Bounds on the singular moments of Ar¹⁶⁺ in its 2³P state

Ar¹⁶⁺ has H = −½∇₁² − ½∇₂² − 18/r₁ − 18/r₂ + 1/r₁₂, in atomic units, in the continuum, with a fixed nucleus. ψ is its lowest ³P state of odd parity, 2³P. Enclose ⟨1/r₁² + 1/r₂²⟩ and ⟨1/r₁₂²⟩, using Hylleraas trial functions φ: exponentials times polynomials in r₁, r₂ and r₁₂, integrated in interval arithmetic. Bounds are rounded outwards. Widths are taken from the printed bounds; other table entries, intermediate steps and diagnostics use unrounded values.

Temple's L is rounded down. The table's values of τ and the margins after “within” are rounded up.

Dropping the repulsion lowers every level, so the second ³P level of Ar¹⁶⁺ is above the bare 1s3p energy, β = −162(1 + 1/9) = −180. The 286-term function has the energy U = −198.510853151 and variance 3.28×10⁻⁵, so Temple gives L = U − 3.28×10⁻⁵/18.51 ≈ −198.51085493.

φ = z₂ exp(−18r₁ − 8.5r₂) − (1 ↔ 2) has E ≈ −198.494265, so by Eckart its angle to the 2³P state has tan θ ≤ τ = √((E − L)/(β − E)) = √(0.016590/18.494) ≈ 0.029951. Half of the kinetic energy T binds each electron by at most 324, so T ≤ 2(H + 648). The error δ = φ − ψ cos θ has ‖δ‖² = sin²θ and carries all of φ's excess energy, so ⟨δ|T|δ⟩ ≤ 2(0.0166 + 0.000896×449.5) ≈ 0.839. For A ≥ 0, √⟨A⟩ obeys the triangle inequality.

For A = 1/r₁² + 1/r₂², φ's direct term is 8065/12 and its exchange term 0, so the mean is a ≈ 672.1. Hardy's inequality gives A ≤ 8T, so cos θ √⟨A⟩ is within √(8×0.839) ≈ 2.60 of √a = 25.92, and ⟨A⟩ lies in [544, 814].

For A = 1/r₁₂², φ's direct term is 25.62 and its exchange term −6.376, so the mean is a ≈ 19.24. Hardy's inequality in the relative coordinate, in which a triplet is odd, gives A ≤ 4T/9, so cos θ √⟨A⟩ is within √((4/9)×0.839) ≈ 0.611 of √a = 4.386, and ⟨A⟩ lies in [14.2, 25.0].

Each row takes the same L, and all terms up to a total degree, with the exponents (18, 8.5) from degree 1 and (20, 11) from degree 6. The coefficients minimize E, but at degree 1 they are then rounded to two digits:
degree | terms | seconds | E − L | τ | ⟨1/r₁² + 1/r₂²⟩ in φ | in ψ | ⟨1/r₁₂²⟩ in φ | in ψ
0 | 1 | 0.79 (mostly shared set-up) | 0.0166 | 0.0300 | 672.1 | [544, 814] | 19.24 | [14.2, 25.0]
1 | 4 | 0.13 | 0.00238 | 0.0114 | 670.3 | [620, 723] | 19.57 | [17.5, 21.7]
2 | 10 | 0.18 | 0.000414 | 0.00474 | 670.5 | [649, 692] | 19.57 | [18.7, 20.5]
3 | 20 | 0.35 | 7.70×10⁻⁵ | 0.00205 | 670.5 | [661, 680] | 19.56 | [19.19, 19.93]
4 | 35 | 0.56 | 1.79×10⁻⁵ | 0.000983 | 670.48 | [666.0, 674.9] | 19.556 | [19.37, 19.74]
6 | 84 | 2.8 | 2.01×10⁻⁶ | 0.000330 | 670.49 | [669.0, 672.0] | 19.555 | [19.49, 19.62]
8 | 165 | 7.8 | 1.80×10⁻⁶ | 0.000312 | 670.49 | [669.0, 671.9] | 19.555 | [19.49, 19.62]
10 | 286 | 22 | 1.77×10⁻⁶ | 0.000310 | 670.49 | [669.1, 671.9] | 19.555 | [19.49, 19.62]

The last intervals are 0.42% and 0.66% of their middles wide. From degree 6 on, most of E − L is Temple's own gap U − L, so that only a better L would help much. What follows uses the last row. The inequality of Hoffmann-Ostenhof and Thirring turns the first into a bound on the density at the nucleus: ρ(0) ≤ 18×671.9/(2π) ≈ 1925. Without the repulsion, ρ(0) would be 5832/π ≈ 1856, which this does not exclude.